Density-matrix bounds for H₂BF⁺ as the B–F bond stretches, (5e, 5o)

The model geometry is planar C2v, with these bond lengths in Å: B–F 1.24; each B–H 1.29. Angle: H1–B–H2 90°. From there B–F is set to r = 1.1, 1.24, 1.5, 1.8 and 2.1 Å, the pieces moving rigidly. At each point H is the Coulomb Hamiltonian of 5 electrons in the 5 natural orbitals of a ²B₂ CASSCF/STO-3G solution, with 5 inner orbitals (4 a₁, 1 b₂) kept full. The orbitals are instead those of ²B₁ at 2.1 Å. This finite model is defined by its integrals in double precision, and its lower bounds say nothing about the continuum.

Orbitals at 1.24 Å (C2v labels; main atomic weights):
1 (a₁): σ(B–F); F 2p 74%, B 2p 19%
2 (b₁): π(B–F); F 2p 84%, B 2p 16%
3 (b₂): σ(B–H); H 1s 54%, B 2p 37%
4 (b₁): π*(B–F); B 2p 84%, F 2p 16%
5 (a₁): σ*(B–F); B 2p 40%, B 2s 32%

E(r) is H's lowest doublet eigenvalue, in millihartree (mEh) from −123.220 hartree. The correlation energy will mean its depth below Φ, the high-spin determinant of these orbitals with most weight in that state. How do the lower bounds hold up along this path, and what do they prove about its shape?

Energy bounds are rounded outwards (lower ones down, upper ones up). The gaps and percentages that follow come from the printed numbers, and are rounded up where marked ≤.

⟨H⟩ is linear in the one- and two-electron density matrices (the moments), so its minimum under conditions that every state obeys is a lower bound, here certified in interval arithmetic. The minimizing moments are called the optimum. With annihilators a, occupations n = a†a and their total N, ⟨B†B⟩ ≥ 0 for any linear combination B of monomials aa (D), a†a† (Q) or a†a (G). For aaa (T1) or a†aa (T2), the three-electron terms cancel in ⟨B†B + BB†⟩ ≥ 0. With S_z = S = 1/2, the sum rules are ⟨X(N↑ − 3)⟩ = ⟨X(N↓ − 2)⟩ = ⟨XS₊⟩ = 0 for X = 1 or a†a.

Full CI gives the trial state Ψ, which is numerically exact, so the gaps below are the lower bounds' own slack.
r | state | natural occupations | weight of Φ | correlation energy | E ≤
1.1 Å | ²B₂ | 1.99 1.98 1.00 0.02 0.01 | 0.98 | 32.1 | 2.341
1.24 Å | ²B₂ | 1.98 1.97 1.00 0.03 0.02 | 0.98 | 41.8 | −41.312
1.5 Å | ²B₂ | 1.95 1.95 1.00 0.05 0.05 | 0.95 | 65.7 | 6.590
1.8 Å | ²B₂ | 1.94 1.86 1.00 0.14 0.06 | 0.90 | 93.8 | 99.86
2.1 Å | ²B₁ | 1.99 1.98 1.00 0.02 0.00 | 0.99 | 12.8 | 111.258

Lower bounds, with each gap as a share of the correlation energy:
r | DQ | DQG | DQG+T1 | DQG+T1+T2
1.1 Å | −53.0 (172%) | 1.975 (1.1%) | 2.193 (0.46%) | 2.338 (0.0093%)
1.24 Å | −122.8 (195%) | −41.930 (1.5%) | −41.628 (0.76%) | −41.319 (0.017%)
1.5 Å | −154.2 (245%) | 4.749 (2.8%) | 5.448 (1.7%) | 6.448 (0.22%)
1.8 Å | −232 (354%) | 88.99 (12%) | 90.87 (9.6%) | 97.23 (2.8%)
2.1 Å | −251 (2830%) | 104.77 (51%) | 107.99 (26%) | 111.256 (≤ 0.016%)
mean seconds | 0.03 | 0.05 | 0.08 | 0.3

Next is the DQG optimum, uncertified. An eigenvalue is the least value of a condition's mean square over B with coefficients of norm 1 (– if above −10⁻⁵). At 1.8 Å another doublet is so close that the optimum may resemble a mixture of states.
r | DQG gap | largest difference from Ψ's occupations | T1 eigenvalue | T2 eigenvalue | gap closed by T1
1.1 Å | 0.366 | 0.0009 | −0.00051 | −0.00081 | 60%
1.24 Å | 0.618 | 0.0014 | −0.00066 | −0.00097 | 49%
1.5 Å | 1.841 | 0.0051 | −0.0018 | −0.0029 | 38%
1.8 Å | 10.87 | 0.75 | −0.0082 | −0.017 | 17%
2.1 Å | 6.488 | 0.036 | −0.019 | −0.032 | 50%

At 1.24 Å, Ψ has the leading weights |22100⟩ 0.977, |11111⟩ 0.0099, |20120⟩ 0.0087 (digits are occupations of that point's natural orbitals, in order). The DQG optimum violates T1, for example on orbitals 1 [σ(B–F)], 2 [π(B–F)], 4 [π*(B–F)] and 5 [σ*(B–F)]. Take B₁ = a₄↑a₂↓a₁↑ and B₂ = a₅↑a₁↓a₁↑ (braces are anticommutators).
rounded mean of | Ψ | DQG
{B₁†, B₁} = n₁↑n₂↓n₄↑ + (1−n₁↑)(1−n₂↓)(1−n₄↑) = 1 − n₁↑ − n₂↓ − n₄↑ + n₁↑n₂↓ + n₁↑n₄↑ + n₂↓n₄↑ | 0.00617 | 0.00623
{B₂†, B₂} = n₁↑n₁↓n₅↑ + (1−n₁↑)(1−n₁↓)(1−n₅↑) | 0.00031 | −0.00001
{B₁†, B₂} = [n₁↑ + (1−n₁↑)]a†₂↓a†₄↑a₅↑a₁↓ = a†₂↓a†₄↑a₅↑a₁↓ | −0.00126 | −0.00138
The last column's −0.00001 for B₂ is already impossible, and the cross term makes it worse. For B = B₁ + 3B₂, ⟨B†B + BB†⟩ = 0.00623 − 9×0.00001 − 6×0.00138 = −0.00214, against 0.00140 in Ψ. Alone, this 2×2 block gives E ≥ −41.903, closing 4.4% of the gap.

That optimum also violates T2, for example on orbitals 1 [σ(B–F)], 4 [π*(B–F)] and 5 [σ*(B–F)]. Take B₁ = a†₄↓a₄↑a₁↑ and B₂ = a†₅↓a₅↑a₁↑.
rounded mean of | Ψ | DQG
{B₁†, B₁} = n₁↑n₄↑(1−n₄↓) + (1−n₁↑)(1−n₄↑)n₄↓ = n₄↓ + n₁↑n₄↑ − n₁↑n₄↓ − n₄↑n₄↓ | 0.00621 | 0.00630
{B₂†, B₂} = n₁↑n₅↑(1−n₅↓) + (1−n₁↑)(1−n₅↑)n₅↓ | 0.00035 | 0.00014
{B₁†, B₂} = [n₁↑ + (1−n₁↑)]a†₄↑a†₅↓a₅↑a₄↓ = a†₄↑a†₅↓a₅↑a₄↓ | −0.00142 | −0.00172
In the last column the cross term's size exceeds the Cauchy–Schwarz limit √(0.00630×0.00014) = 0.00094. For B = B₁ + 3B₂, ⟨B†B + BB†⟩ = 0.00630 + 9×0.00014 − 6×0.00172 = −0.00276, against 0.00084 in Ψ. Alone, this 2×2 block gives E ≥ −41.906, closing 3.9% of the gap.

At 1.8 Å, where the DQG gap is largest in mEh, Ψ has the leading weights |22100⟩ 0.899, |20120⟩ 0.044, |11111⟩ 0.035. The DQG optimum violates T1, for example on orbitals 1 [F 2pπ], 2 [σ(B–F)] and 4 [σ*(B–F)]. Take B₁ = a₄↓a₂↑a₁↓ and B₂ = a₄↓a₂↓a₁↑.
rounded mean of | Ψ | DQG
{B₁†, B₁} = n₁↓n₂↑n₄↓ + (1−n₁↓)(1−n₂↑)(1−n₄↓) = 1 − n₁↓ − n₂↑ − n₄↓ + n₁↓n₂↑ + n₁↓n₄↓ + n₂↑n₄↓ | 0.0224 | 0.0785
{B₂†, B₂} = n₁↑n₂↓n₄↓ + (1−n₁↑)(1−n₂↓)(1−n₄↓) | 0.0010 | 0.0000
{B₁†, B₂} = [n₄↓ + (1−n₄↓)]a†₁↓a†₂↑a₂↓a₁↑ = a†₁↓a†₂↑a₂↓a₁↑ | −0.0045 | −0.0141
In the last column B₂ has a mean square of about zero, which by Cauchy–Schwarz leaves no room for such a cross term. For B = B₁ + 4B₂, ⟨B†B + BB†⟩ = 0.0785 + 16×0.0000 − 8×0.0141 = −0.0343, against 0.0024 in Ψ. Alone, this 2×2 block gives E ≥ 89.15, closing 1.5% of the gap.

That optimum also violates T2, for example on orbitals 1 [F 2pπ], 2 [σ(B–F)], 4 [σ*(B–F)] and 5 [B 2pπ]. Take B₁ = a†₁↓a₂↓a₂↑, B₂ = a†₁↓a₄↓a₂↑ and B₃ = a†₅↑a₄↑a₂↑.
rounded mean of | Ψ | DQG
{B₁†, B₁} = (1−n₁↓)n₂↑n₂↓ + n₁↓(1−n₂↑)(1−n₂↓) = n₁↓ − n₁↓n₂↑ − n₁↓n₂↓ + n₂↑n₂↓ | 0.0532 | 0.6725
{B₂†, B₂} = (1−n₁↓)n₂↑n₄↓ + n₁↓(1−n₂↑)(1−n₄↓) | 0.0180 | 0.0533
{B₃†, B₃} = n₂↑n₄↑(1−n₅↑) + (1−n₂↑)(1−n₄↑)n₅↑ | 0.0052 | 0.0010
{B₁†, B₂} = [(1−n₁↓)n₂↑ − n₁↓(1−n₂↑)]a†₂↓a₄↓ = −(n₁↓ − n₂↑)a†₂↓a₄↓ | −0.0113 | 0.1810
{B₁†, B₃} = [n₂↑ + (1−n₂↑)]a†₂↓a†₅↑a₄↑a₁↓ = a†₂↓a†₅↑a₄↑a₁↓ | −0.0080 | −0.0136
{B₂†, B₃} = [n₂↑ + (1−n₂↑)]a†₄↓a†₅↑a₄↑a₁↓ = a†₄↓a†₅↑a₄↑a₁↓ | −0.0003 | 0.0031
For B = B₁ − 3B₂ + 4B₃, the last column gives ⟨B†B + BB†⟩ = 0.6725 + 9×0.0533 + 16×0.0010 − 6×0.1810 − 8×0.0136 − 24×0.0031 = −0.1010, against 0.3094 in Ψ. Alone, this 3×3 block gives E ≥ 89.07, closing 0.7% of the gap.

At 2.1 Å, Ψ has the leading weights |22100⟩ 0.985, |20120⟩ 0.0067, |21110⟩ 0.0041. The DQG optimum violates T2, for example on orbitals 2 [σ(B–F)], 3 [F 2pπ] and 4 [σ*(B–F)]. Take B₁ = a†₂↑a₄↓a₃↓ and B₂ = a†₄↑a₃↓a₂↓.
rounded mean of | Ψ | DQG
{B₁†, B₁} = (1−n₂↑)n₃↓n₄↓ + n₂↑(1−n₃↓)(1−n₄↓) = n₂↑ − n₂↑n₃↓ − n₂↑n₄↓ + n₃↓n₄↓ | 0.986 | 0.991
{B₂†, B₂} = n₂↓n₃↓(1−n₄↑) + (1−n₂↓)(1−n₃↓)n₄↑ | 0.007 | 0.002
{B₁†, B₂} = [n₃↓ + (1−n₃↓)]a†₄↑a†₄↓a₂↓a₂↑ = a†₄↑a†₄↓a₂↓a₂↑ | −0.081 | −0.150
In the last column the cross term's size exceeds the Cauchy–Schwarz limit √(0.991×0.002) = 0.045. For B = B₁ + 5B₂, ⟨B†B + BB†⟩ = 0.991 + 25×0.002 − 10×0.150 = −0.459, against 0.351 in Ψ. Alone, this 2×2 block, the better of two tried, gives E ≥ 106.37, closing 25% of the gap.

One point's lower bound and another's upper bound enclose E(2.1 Å) − E(1.24 Å), which the trial energies put at 152.57.
conditions | at least | at most | width over that
DQG | 104.77 − (−41.312) = 146.082 | 111.258 − (−41.930) = 153.188 | 4.7%
DQG+T1 | 107.99 − (−41.312) = 149.302 | 111.258 − (−41.628) = 152.886 | 2.3%
DQG+T1+T2 | 111.256 − (−41.312) = 152.568 | 111.258 − (−41.319) = 152.577 | 0.0059%
DQG proves that 1.24 Å is the lowest of these points in this orbital space, whereas DQ cannot rule out 1.1 Å, 1.5 Å, 1.8 Å or 2.1 Å.